LiBe⁶⁺ at a bond length of 0.25: a moment bootstrap for the energy, and which identities to add

An electron moves around two fixed nuclei on the z axis: A, of charge 4, at z = −0.125, and B, of charge 3, at z = 0.125. Its distances are a from A and b from B. E is the ground-state energy. In atomic units, without the constant Coulomb energy between A and B,
  H = −∇²/2 + V, with V = −4/a − 3/b.
A large variational calculation gives E ≈ −18.6759 (computed), and the continuum starts at 0. The task is to prove a lower bound without a basis set.

Use the prolate spheroidal coordinates λ = 4(a + b) and μ = 4(a − b), and let p = λ² − μ², so that λ ≥ 1, −1 ≤ μ ≤ 1 and V = 8μ/p − 56λ/p. The lowest state is unique and has no nodes, so it is a function of λ and μ. With Δ = ∇²,
  |∇λ|² = 64(λ² − 1)/p, |∇μ|² = 64(1 − μ²)/p, ∇λ·∇μ = 0, Δλ = 128λ/p, Δμ = −128μ/p.

Let ψ be the lowest state, ⟨X⟩ the mean of X with weight |ψ|², and g = ∇ ln ψ. For any function f, ⟨f(H − E)⟩ = 0, which after integrating by parts reads
  ⟨f|g|²/2 + f(V − E) − Δf/4⟩ = 0.
For any vector field Y, integrating by parts gives
  ⟨Y·g + div Y/2⟩ = 0,
where div(h∇v) = ∇h·∇v + hΔv. Here Y and ∇f must stay bounded near the charges, have no jumps, and grow at most like a power, so that no boundary term is left. The bootstrap keeps a few of these identities, forgets that they come from a wave function, and allows any probability distribution of the configuration and of g that satisfies them. The bound is the lowest energy of any allowed distribution. An identity that this distribution already satisfies can't improve it alone. One that it violates may not either, if other distributions tie with it. To prove a bound, add the identities with multipliers, so that f and Y become sums. Completing the square in g gives
  ⟨f(V − E) − Δf/4 + div Y/2 − |Y|²/(2f)⟩ ≤ 0, provided that f ≥ 0.
So if the function in these brackets is nowhere negative with E₀ in place of E, then (E − E₀)⟨f⟩ ≥ 0, and E ≥ E₀. “Proved” means that this was verified rigorously for all configurations by Bernstein subdivision. Proved bounds are rounded down, and the gaps and their percentages come from the bounds and E as printed. Limits are for ε → 0⁺, and a vanishing probability can still add to a mean that is large there. The distributions are rounded, so they meet even the kept identities only to within about 3% of their terms.

Each round scans a list of 19 simple identities for single additions, taking each f with its matching Y. It also looks for groups, by adding all the identities up to some degree and, if they gain, dropping the least useful in turn. It sets aside additions that gain too little, are numerically doubtful, or would bring more than 6 new identities or 17 in all. Of the rest it keeps the one with the largest estimate of ln(old gap/new gap)/(n + 1), even if another has a better bound. Here n is the number of identities added, and the gap is to the computed E. Any other additions shown are picked afterwards, and only if their bounds are worse and don't nearly tie. The tests on the distributions also come afterwards, and play no part in the choice.

Start with (1) and (2):
  (1) f = 1: ⟨|g|²⟩/2 + 8⟨μ/p⟩ − 56⟨λ/p⟩ − E = 0.
  (2) Y = ∇λ: ⟨∇λ·g⟩ + 64⟨λ/p⟩ = 0.
With f = 1 and Y = ∇λ, E ≥ −32 is proved, which leaves a gap of 13 to the computed E.
The allowed distribution with the lowest energy is about this one (computed), which no wave function has:
  probability 1 at λ = 1/ε + 1, μ = 0 (far away, in the midplane), with g = −∇λ
  probability 2ε at λ = 1, μ = ε − 1 (at A), with g = −∇λ

Round 1. Some of the candidate identities, tested on this distribution with E = −32:
  (3) Y = μ∇μ: ⟨μ∇μ·g⟩ + 32⟨1/p⟩ − 96⟨μ²/p⟩ = 0.
    Here the left side is 0 + 32.0 − 96.0 ≈ −64.0.
  (4) Y = ∇μ: ⟨∇μ·g⟩ − 64⟨μ/p⟩ = 0.
    Here the left side is 0 + 64.0 ≈ 64.0.
  (5) Y = μ∇λ: ⟨μ∇λ·g⟩ + 64⟨λμ/p⟩ = 0.
    Here the left side is 0 − 64.0 ≈ −64.0.
Adding identities to those kept so far would give (computed):
  (3): E ≥ −20.6
  (4): E ≥ −24.5
  (5): no gain (meaning under about 1% of what is left to gain)
  (3) and (4): E ≥ −19.2
Keep (3) and (4). With f = 1 and Y = 0.72∇λ + (0.139 − 0.2μ)∇μ, E ≥ −19.26 is proved, which leaves a gap of 0.58.
The allowed distribution with the lowest energy is about this one (computed), which no wave function has:
  probability 0.83 at λ = 1.91, μ = −0.46 (0.18 from A), with g = −0.72∇λ − 0.231∇μ
  probability 0.17 at λ = 1.9, μ = 1 (on the axis, 0.11 from B), with g = −0.72∇λ + 0.061∇μ

Round 2. Some of the candidate identities, tested on this distribution with E = −19.26:
  (6) f = λ²: ⟨λ²|g|²⟩/2 + 32⟨1/p⟩ − 96⟨λ²/p⟩ − 56⟨λ³/p⟩ + 8⟨λ²μ/p⟩ − E⟨λ²⟩ = 0.
    Here the left side is 50 + 10 − 107 − 119 − 1 + 70 ≈ −97.
  (5) as above.
    Here the left side is 5.72 − 5.66 ≈ 0.06.
  (7) Y = λ∇λ: ⟨λ∇λ·g⟩ + 96⟨λ²/p⟩ − 32⟨1/p⟩ = 0.
    Here the left side is −71 + 107 − 10 ≈ 26.
  (8) f = μ: ⟨μ|g|²⟩/2 + 32⟨μ/p⟩ − 56⟨λμ/p⟩ + 8⟨μ²/p⟩ − E⟨μ⟩ = 0.
    Here the left side is −2.21 − 1.47 + 4.95 + 0.93 − 4.08 ≈ −1.88.
  (9) Y = λμ∇μ: ⟨λμ∇μ·g⟩ + 32⟨λ/p⟩ − 96⟨λμ²/p⟩ = 0.
    Here the left side is 2.5 + 18.7 − 21.3 ≈ −0.1.
  (10) f = λ: ⟨λ|g|²⟩/2 − 32⟨λ/p⟩ − 56⟨λ²/p⟩ + 8⟨λμ/p⟩ − E⟨λ⟩ = 0.
    Here the left side is 26.2 − 18.7 − 62.5 − 0.7 + 36.8 ≈ −18.9.
Adding identities to those kept so far would give (computed):
  (5): no gain
  (6) and (7): E ≥ −18.87
  (5) and (8): E ≥ −19.18
  (9): no gain
  (7) and (10): E ≥ −19.18
Keep (6) and (7). Leaving one of them out would give, for example (computed):
  (6) alone: no gain
With f = 1 + 0.005λ² and Y = (0.6726 + 0.035λ)∇λ + (0.142 − 0.2μ)∇μ, E ≥ −18.875 is proved, which leaves a gap of 0.20.
The allowed distribution with the lowest energy is about this one (computed), which no wave function has:
  probability 0.56 at λ = 1.53, μ = −0.45 (0.14 from A), with g = −0.718∇λ − 0.229∇μ
  probability 0.37 at λ = 3.8, μ = 1 (on the axis, 0.35 from B), with g = −0.751∇λ + 0.054∇μ
  probability 0.07 at λ = 1.6, μ = 1 (on the axis, 0.075 from B), with g = −0.719∇λ + 0.057∇μ

Round 3. Some of the candidate identities, tested on this distribution with E = −18.875:
  (8) as above.
    Here the left side is 5.07 − 1.45 + 0.22 + 1.00 + 3.55 ≈ 8.39.
  (5) as above.
    Here the left side is −13.7 − 0.2 ≈ −13.9.
  (9) as above.
    Here the left side is 2.1 + 18.5 − 24.7 ≈ −4.1.
  (10) as above.
    Here the left side is 36.6 − 18.5 − 63.0 − 0.03 + 44.8 ≈ −0.1.
Adding identities to those kept so far would give (computed):
  (5) and (8): E ≥ −18.800
  (9): E ≥ −18.869
  (10): E ≥ −18.869
Keep (5) and (8). Leaving one of them out would give, for example (computed):
  (8) alone: no gain
  (5) alone: no gain
With f = 1 − 0.07μ + 0.005λ² and Y = (0.6704 + 0.035λ − 0.05μ)∇λ + (0.105 − 0.205μ)∇μ, E ≥ −18.804 is proved, which leaves a gap of 0.13.

Round 4. Some of the candidate identities:
  (11) Y = μ²∇λ: ⟨μ²∇λ·g⟩ + 64⟨λμ²/p⟩ = 0.
  (12) f = μ²: ⟨μ²|g|²⟩/2 − 32⟨1/p⟩ + 96⟨μ²/p⟩ − 56⟨λμ²/p⟩ + 8⟨μ³/p⟩ − E⟨μ²⟩ = 0.
  (13) Y = λ∇μ: ⟨λ∇μ·g⟩ − 64⟨λμ/p⟩ = 0.
Adding identities to those kept so far would give (computed):
  (10): E ≥ −18.793
  (11) and (12): E ≥ −18.756
  (13): E ≥ −18.796
Keep (11) and (12). Leaving one of them out would give, for example (computed):
  (11) alone: E ≥ −18.793
  (12) alone: E ≥ −18.788
With f = 1 − 0.044μ + 0.0055λ² + 0.04μ² and Y = (0.66616 + 0.038λ − 0.031μ + 0.026μ²)∇λ + (0.1184 − 0.1631μ)∇μ, E ≥ −18.759 is proved, which leaves a gap of 0.083.
One more round was tried, but did not end in a better proved bound.

With 10 identities, the gap is 0.62% of the first one, and 0.44% of the binding energy.